The Jordan–Wigner solution of the XY model in a field on a square

Each site has a spin ½ with Pauli matrices X, Y, Z, and a string is a product of these. Enclose the lowest eigenvalue E₀ of
  (a) H = −3X₁X₂ − X₂X₃ − 3X₃X₄ − X₁X₄ + Y₁Y₂ + Y₂Y₃ − 3Y₃Y₄ − 3Y₁Y₄ − 3Z₁ − 2Z₂ − 2Z₃ − Z₄
  (b) H = −X₁X₂ + X₂X₃ − X₃X₄ + X₁X₄ + Y₁Y₂ − 2Y₂Y₃ + Y₃Y₄ − 2Y₁Y₄ − Z₁ − Z₂ − Z₃ − Z₄

Bounds, including intermediate ones, are rounded outwards (lower ones down, upper ones up). Percentages come from the rounded numbers as printed.

(a) Let aⱼ = Z₁⋯Zⱼ₋₁Xⱼ and bⱼ = Z₁⋯Zⱼ₋₁Yⱼ, which all anticommute and square to 1. The parity Π = Z₁Z₂Z₃Z₄ commutes with H. Then X₁X₂ = ia₂b₁, X₂X₃ = ia₃b₂, X₃X₄ = ia₄b₃, X₁X₄ = −ia₁b₄Π, Y₁Y₂ = ia₁b₂, Y₂Y₃ = ia₂b₃, Y₃Y₄ = ia₃b₄, Y₁Y₄ = −ia₄b₁Π, Z₁ = −ia₁b₁, Z₂ = −ia₂b₂, Z₃ = −ia₃b₃, Z₄ = −ia₄b₄. So H = Σ Mⱼₖ iaⱼbₖ in each sector. Rotating the a's and the b's separately makes M diagonal, so the levels are Σ ±ε over its singular values ε. The level −Σε has Π = sign det M, and each change of a sign flips Π.

For Π = 1, M = [[3, 1, 0, 1], [−3, 2, 1, 0], [0, −1, 2, −3], [3, 0, −3, 1]] and MMᵀ = [[11, −7, −4, 10], [−7, 14, 0, −12], [−4, 0, 14, −9], [10, −12, −9, 19]], with characteristic polynomial x⁴ − 58x³ + 855x² − 3562x + 3249. Its roots x = ε² give
  1.12 < ε < 1.13, where it goes from about 14 to −23
  2.19 < ε < 2.2, where it goes from about −37 to 11
  3.75 < ε < 3.76, where it goes from about 52 to −161
  6.15 < ε < 6.16, where it goes from about −99 to 3469
As det M = −57, the lowest mode must be excited. The lowest level is at least −2.2 − 3.76 − 6.16 + 1.12 = −11 and at most −10.960.

For Π = −1, M = [[3, 1, 0, −1], [−3, 2, 1, 0], [0, −1, 2, −3], [−3, 0, −3, 1]] and MMᵀ = [[11, −7, 2, −10], [−7, 14, 0, 6], [2, 0, 14, −9], [−10, 6, −9, 19]], with characteristic polynomial x⁴ − 58x³ + 975x² − 5458x + 8649. Its roots x = ε² give
  1.62 < ε < 1.63, where it goes from about 39 to −7.7
  2.5 < ε < 2.51, where it goes from about −12 to 34
  3.93 < ε < 3.94, where it goes from about 146 to −22
  5.79 < ε < 5.8, where it goes from about −725 to 1047
As det M = −93, no mode need be excited. The lowest level is at least −1.63 − 2.51 − 3.94 − 5.8 = −13.88 and at most −13.840.

So −13.880 ≤ E₀ ≤ −13.840, and the ground state has Π = −1. The term-by-term bound, −24, is 73% deeper than this lower bound.

(b) For Π = 1, M = [[1, 1, 0, −1], [−1, 1, −2, 0], [0, 1, 1, 1], [2, 0, −1, 1]] and MMᵀ = [[3, 0, 0, 1], [0, 6, −1, 0], [0, −1, 3, 0], [1, 0, 0, 6]], with characteristic polynomial x⁴ − 18x³ + 115x² − 306x + 289 = (x² − 9x + 17)². Its roots x = ε² give
  ε² = 9/2 − √13/2, so 1.642 < ε < 1.643, twice
  ε² = 9/2 + √13/2, so 2.51 < ε < 2.511, twice
As det M = 17, no mode need be excited. The lowest level is at least −1.643 − 1.643 − 2.511 − 2.511 = −8.308 and at most −8.304.

For Π = −1, M = [[1, 1, 0, 1], [−1, 1, −2, 0], [0, 1, 1, 1], [−2, 0, −1, 1]] and MMᵀ = [[3, 0, 2, −1], [0, 6, −1, 4], [2, −1, 3, 0], [−1, 4, 0, 6]], with characteristic polynomial x⁴ − 18x³ + 95x² − 162x + 49 = (x² − 3x + 1)(x² − 15x + 49). Its roots x = ε² give
  ε² = 3/2 − √5/2, so 0.618 < ε < 0.619
  ε² = 3/2 + √5/2, so 1.618 < ε < 1.619
  ε² = 15/2 − √29/2, so 2.192 < ε < 2.193
  ε² = 15/2 + √29/2, so 3.192 < ε < 3.193
As det M = 7, the lowest mode must be excited. The lowest level is at least −1.619 − 2.193 − 3.193 + 0.618 = −6.387 and at most −6.383.

So −8.308 ≤ E₀ ≤ −8.304, and the ground state has Π = 1. The term-by-term bound, −14, is 69% deeper than this lower bound.